A lower bound worked in full for HPPPH with its H1–P1–P2–P3 dihedral at 120°, (3e, 3o)

The model geometry is planar C2v, with these bond lengths in Å: P1–P2, P2–P3 2.11; P1–H1, P3–H2 1.43. Angles: P3–P2–P1 98°, H1–P1–P2 93°. Dihedral: P3–P2–P1–H1 180°. From there the two halves turn rigidly about P1–P2, until the dihedral H1–P1–P2–P3 is 120°. H is the Coulomb Hamiltonian of 3 electrons in the 3 natural orbitals of a doublet CASSCF/cc-pVDZ solution, with 22 inner orbitals kept full.

Orbitals (main atomic weights):
1: π(P2–P3); P3 3p 48%, P2 3p 47%
2: P1 3p
3: π*(P2–P3); P2 3p 49%, P3 3p 47%

With E_pq = Σ_σ a†_pσ a_qσ, and leaving out the constant energy of the nuclei and inner orbitals, H = Σ h_pq E_pq + ½ Σ (pq|rs)(E_pq E_rs − δ_qr E_ps). The integrals below, rounded to whole millihartrees (mEh), define this finite model, whose lower bounds say nothing about the continuum. Those not related to them by permutation symmetry are zero.
h₁₁ = −875, h₂₂ = −751, h₃₃ = −712, h₁₂ = −9, h₁₃ = 25, h₂₃ = 15
(11|11) = 325, (22|22) = 377, (33|33) = 322, (11|22) = 209, (11|33) = 317, (22|33) = 208
(12|12) = 14, (13|13) = 93, (23|23) = 14
(11|12) = −19, (11|13) = −3, (11|23) = −19, (12|13) = −18, (12|22) = 33, (12|23) = 11, (12|33) = −18, (13|22) = −17, (13|23) = −18, (13|33) = −5, (22|23) = 32, (23|33) = −19

Enclose its lowest doublet energy E by a trial state and a certificate short enough to check.

Energy bounds are rounded outwards (lower ones down, upper ones up), and floors on eigenvalues and the certificate's constant are rounded down. Gaps come from the printed energies.

The determinant Φ with occupations |210⟩ has E₀ = 2h₁₁ + h₂₂ + (11|11) + 2(11|22) − (12|12) = −1772. These orthogonal functions have its spin:
E₃₁²Φ/2, with coupling to Φ (13|13) = 93, lies −2h₁₁ + 2h₃₃ − (11|11) + (33|33) − 2(11|22) + 2(22|33) + (12|12) − (23|23) = 321 above it
E₂₁E₃₁Φ, with coupling to Φ (12|13) = −18, lies −2h₁₁ + h₂₂ + h₃₃ − (11|11) + (22|22) − 2(11|22) + 2(22|33) + (12|12) − (23|23) = 337 above it
E₃₁E₃₂Φ, with coupling to Φ (13|23) = −18
E₃₂E₂₁Φ, with squared norm 2 and coupling to Φ h₁₃ + (11|13) + (12|23) + (13|22) = 16
On Φ and these, H − E₀ has the lower triangle [0; 93, 321; −18, 28, 337; −18, 27, −11, 336; 16, −19, −42, −28, 257]. The coefficients 1, −0.28, 0.07, 0.07, −0.05 give E ≤ −1772 − 31.9192/1.0932 ≤ −1801.19. Full CI, which is numerically exact, gives E ≤ −1801.937, so the correlation energy E₀ − E is 29.937 mEh.

On 3 electrons, H is a sum over pairs of K = (h + h′)/2 + v, where h and h′ act on the pair's two electrons and v is their repulsion. A doublet has on average 1.5 singlet and 1.5 triplet pairs. Each costs at least K's lowest eigenvalue for its spin (the D condition). The normalized pair 11 has 2×(−875)/2 + 325 = −550.0, and 12 has (−875 − 751)/2 + 209 ± 14. Here are K's blocks, as rounded lower triangles, each with a floor on its eigenvalues that was proved by exact elimination.
Singlet 11, 12, 13, 22, 23, 33: [−550.0; −33.2, −590.0; 13.4, −29.5, −383.5; 14.0, 40.3, 15.6, −374.0; −25.5, 6.5, −40.5, 55.9, −509.5; 93.0, −25.5, 10.6, 14.0, −16.3, −390.0] ≥ −624.7
Triplet 12, 13, 23: [−618.0; 6.5, −569.5; 15.5, −4.5, −537.5] ≥ −621.9
So E ≥ −1.5×624.7 − 1.5×621.9 = −1869.9, a gap of 227% of the correlation energy.

Holes give the Q condition. The full shell has the Fock elements F₁₁ = −875 + 325 + 2×209 − 14 + 2×317 − 93 = 395, F₂₂ = −751 + 377 + 2×209 − 14 + 2×208 − 14 = 432, F₃₃ = −712 + 322 + 2×317 − 93 + 2×208 − 14 = 553, F₁₂ = −13, F₁₃ = −28 and F₂₃ = 8, and the energy tr(h + F) = −958. Its 3 holes have −F for h and the same repulsion, and form 1.5 singlet and 1.5 triplet pairs.
Singlet 11, 12, 13, 22, 23, 33: [−70.0; −17.7, −190.5; 15.6, −41.0, −64.0; 14.0, 55.9, 15.6, −55.0; −25.5, 8.0, −29.5, 39.6, −270.5; 93.0, −25.5, 12.7, 14.0, −32.5, −231.0] ≥ −304.3
Triplet 12, 13, 23: [−218.5; −5.0, −250.0; 14.0, 6.5, −298.5] ≥ −301.9
So E ≥ −958 − 1.5×304.3 − 1.5×301.9 = −1867.3, a gap of 218%.

Subtracting squares first does better. Let γ_pq = ⟨E_pq⟩ and Γ_pq,rs = Σ_στ ⟨a†_pσ a†_qτ a_sτ a_rσ⟩ = Γ_qp,sr = Γ_rs,pq in a real state, so that ⟨H⟩ = Σ h_pq γ_pq + ½ Σ (pr|qs) Γ_pq,rs. ‖B‖² is ⟨B†B⟩ summed over any spin components, P†_pq = a†_p↑a†_q↓ + a†_q↑a†_p↓ (one term if p = q), and σ_pq = a†_p σ a_q with Pauli's matrices.
s₁ = ‖P†₁₁ + 0.3P†₃₃ − 0.24P†₁₂ − 0.1P†₂₃‖² = 1.2252 − 1.0576γ₁₁ − 0.0676γ₂₂ − 0.1γ₃₃ + 0.48γ₁₂ − 0.048γ₁₃ + 0.06γ₂₃ + 0.5Γ₁₁,₁₁ + 0.0576Γ₁₂,₁₂ + 0.0576Γ₁₂,₂₁ + 0.01Γ₂₃,₂₃ + 0.01Γ₂₃,₃₂ + 0.045Γ₃₃,₃₃ − 0.48Γ₁₁,₁₂ − 0.2Γ₁₁,₂₃ + 0.3Γ₁₁,₃₃ + 0.048Γ₁₂,₂₃ + 0.048Γ₁₂,₃₂ − 0.144Γ₁₂,₃₃ − 0.06Γ₂₃,₃₃
s₂ = ‖P†₁₃ + 0.7P†₂₂ + 0.39P†₁₁ + 0.12P†₃₃‖² = 2.6565 − 1.1521γ₁₁ − 0.49γ₂₂ − 1.0144γ₃₃ − 1.02γ₁₃ + 0.07605Γ₁₁,₁₁ + Γ₁₃,₁₃ + Γ₁₃,₃₁ + 0.245Γ₂₂,₂₂ + 0.0072Γ₃₃,₃₃ + 0.78Γ₁₁,₁₃ + 0.273Γ₁₁,₂₂ + 0.0468Γ₁₁,₃₃ + 1.4Γ₁₃,₂₂ + 0.24Γ₁₃,₃₃ + 0.084Γ₂₂,₃₃
s₃ = ‖P†₁₃ − 0.28P†₁₂ − 0.06P†₂₃‖² = 2.164 − 1.0784γ₁₁ − 0.082γ₂₂ − 1.0036γ₃₃ + 0.12γ₁₂ − 0.0336γ₁₃ + 0.56γ₂₃ + 0.0784Γ₁₂,₁₂ + 0.0784Γ₁₂,₂₁ + Γ₁₃,₁₃ + Γ₁₃,₃₁ + 0.0036Γ₂₃,₂₃ + 0.0036Γ₂₃,₃₂ − 0.56Γ₁₂,₁₃ + 0.0336Γ₁₂,₂₃ − 0.56Γ₁₂,₃₁ + 0.0336Γ₁₂,₃₂ − 0.12Γ₁₃,₂₃ − 0.12Γ₁₃,₃₂
s₄ = ‖P†₂₂ + 0.23P†₁₂ + 0.04P†₂₃‖² = 1.109 − 0.0529γ₁₁ − 1.0545γ₂₂ − 0.0016γ₃₃ − 0.46γ₁₂ − 0.0184γ₁₃ − 0.08γ₂₃ + 0.0529Γ₁₂,₁₂ + 0.0529Γ₁₂,₂₁ + 0.5Γ₂₂,₂₂ + 0.0016Γ₂₃,₂₃ + 0.0016Γ₂₃,₃₂ + 0.46Γ₁₂,₂₂ + 0.0184Γ₁₂,₂₃ + 0.0184Γ₁₂,₃₂ + 0.08Γ₂₂,₂₃
s₅ = ‖σ₁₃ − 0.28σ₃₁ − 0.1σ₂₂ + 0.05σ₂₁‖² = 0.2427γ₁₁ + 0.03γ₂₂ + 3γ₃₃ − 0.03γ₁₂ − 0.005Γ₁₂,₁₂ − 0.0025Γ₁₂,₂₁ − 2.1568Γ₁₃,₁₃ − 1.0784Γ₁₃,₃₁ − 0.03Γ₂₂,₂₂ − 0.3Γ₁₁,₂₃ + 1.68Γ₁₁,₃₃ + 0.056Γ₁₂,₁₃ + 0.03Γ₁₂,₂₂ + 0.288Γ₁₂,₂₃ + 0.028Γ₁₂,₃₁ + 0.144Γ₁₂,₃₂

In ⟨H⟩ − 102.7s₁ − 46s₂ − 48.9s₃ − 78.1s₄ − 14.1s₅, these coefficients change:
constant: −1.2252×102.7 − 2.6565×46 − 2.164×48.9 − 1.109×78.1 ≥ −440.46
γ₁₁: −875 + 1.0576×102.7 + 1.1521×46 + 1.0784×48.9 + 0.0529×78.1 − 0.2427×14.1 ≈ −659.94
γ₂₂: −751 + 0.0676×102.7 + 0.49×46 + 0.082×48.9 + 1.0545×78.1 − 0.03×14.1 ≈ −635.57
γ₃₃: −712 + 0.1×102.7 + 1.0144×46 + 1.0036×48.9 + 0.0016×78.1 − 3×14.1 ≈ −648.17
γ₁₂: −18 − 0.48×102.7 − 0.12×48.9 + 0.46×78.1 + 0.03×14.1 ≈ −36.82
γ₁₃: 50 + 0.048×102.7 + 1.02×46 + 0.0336×48.9 + 0.0184×78.1 ≈ 104.93
γ₂₃: 30 − 0.06×102.7 − 0.56×48.9 + 0.08×78.1 ≈ 2.7
Γ₁₁,₁₁: 162.5 − 0.5×102.7 − 0.07605×46 ≈ 107.65
Γ₁₂,₁₂: 209 − 0.0576×102.7 − 0.0784×48.9 − 0.0529×78.1 + 0.005×14.1 ≈ 195.19
Γ₁₂,₂₁: 14 − 0.0576×102.7 − 0.0784×48.9 − 0.0529×78.1 + 0.0025×14.1 ≈ 0.15
Γ₁₃,₁₃: 317 − 46 − 48.9 + 2.1568×14.1 ≈ 252.51
Γ₁₃,₃₁: 93 − 46 − 48.9 + 1.0784×14.1 ≈ 13.31
Γ₂₂,₂₂: 188.5 − 0.245×46 − 0.5×78.1 + 0.03×14.1 ≈ 138.6
Γ₂₃,₂₃: 208 − 0.01×102.7 − 0.0036×48.9 − 0.0016×78.1 ≈ 206.67
Γ₂₃,₃₂: 14 − 0.01×102.7 − 0.0036×48.9 − 0.0016×78.1 ≈ 12.67
Γ₃₃,₃₃: 161 − 0.045×102.7 − 0.0072×46 ≈ 156.05
Γ₁₁,₁₂: −38 + 0.48×102.7 ≈ 11.3
Γ₁₁,₁₃: −6 − 0.78×46 = −41.88
Γ₁₁,₂₂: 14 − 0.273×46 ≈ 1.44
Γ₁₁,₂₃: −36 + 0.2×102.7 + 0.3×14.1 = −11.23
Γ₁₁,₃₃: 93 − 0.3×102.7 − 0.0468×46 − 1.68×14.1 ≈ 36.35
Γ₁₂,₁₃: −38 + 0.56×48.9 − 0.056×14.1 ≈ −11.41
Γ₁₂,₂₂: 66 − 0.46×78.1 − 0.03×14.1 ≈ 29.65
Γ₁₂,₂₃: 22 − 0.048×102.7 − 0.0336×48.9 − 0.0184×78.1 − 0.288×14.1 ≈ 9.93
Γ₁₂,₃₁: −36 + 0.56×48.9 − 0.028×14.1 ≈ −9.01
Γ₁₂,₃₂: −34 − 0.048×102.7 − 0.0336×48.9 − 0.0184×78.1 − 0.144×14.1 ≈ −44.04
Γ₁₂,₃₃: −36 + 0.144×102.7 ≈ −21.21
Γ₁₃,₂₂: 22 − 1.4×46 = −42.4
Γ₁₃,₂₃: −36 + 0.12×48.9 ≈ −30.13
Γ₁₃,₃₂: −36 + 0.12×48.9 ≈ −30.13
Γ₁₃,₃₃: −10 − 0.24×46 = −21.04
Γ₂₂,₂₃: 64 − 0.08×78.1 ≈ 57.75
Γ₂₂,₃₃: 14 − 0.084×46 ≈ 10.14
Γ₂₃,₃₃: −38 + 0.06×102.7 ≈ −31.84
Sharing each, unrounded, among its equal moments gives new integrals, and a new K.
Singlet 11, 12, 13, 22, 23, 33: [−444.64; −5.03, −452.42; 7.48, −9.53, −388.24; 1.44, 7.95, −29.98, −358.37; −7.94, 9.18, −39.34, 41.79, −422.53; 36.35, −15.00, 22.22, 10.14, −21.56, −336.07] ≥ −455.93
Triplet 12, 13, 23: [−452.72; −0.52, −414.85; 0.75, −9.20, −447.87] ≥ −452.88
So E ≥ −440.46 − 1.5×455.93 − 1.5×452.88 ≥ −1803.68, a gap of 5.8%, and with the short trial state −1803.68 ≤ E ≤ −1801.19.

What each square buys, with the weights optimized afresh each time:
square | E ≥ with those up to it | E ≥ with all but it
s₁ | −1838.0 | −1817.9
s₂ | −1814.2 | −1817.9
s₃ | −1812.9 | −1813.7
s₄ | −1806.3 | −1812.9
s₅ | −1803.7 | −1806.3

A semidefinite program over all squares of aa, a†a† and a†a (DQG) certifies −1802.259 (a gap of 1.1%, in 0.01 s). Adding T1 and T2′, the sums of two squares of cubic operators whose three-electron terms cancel, gives −1801.938 (exact but for rounding).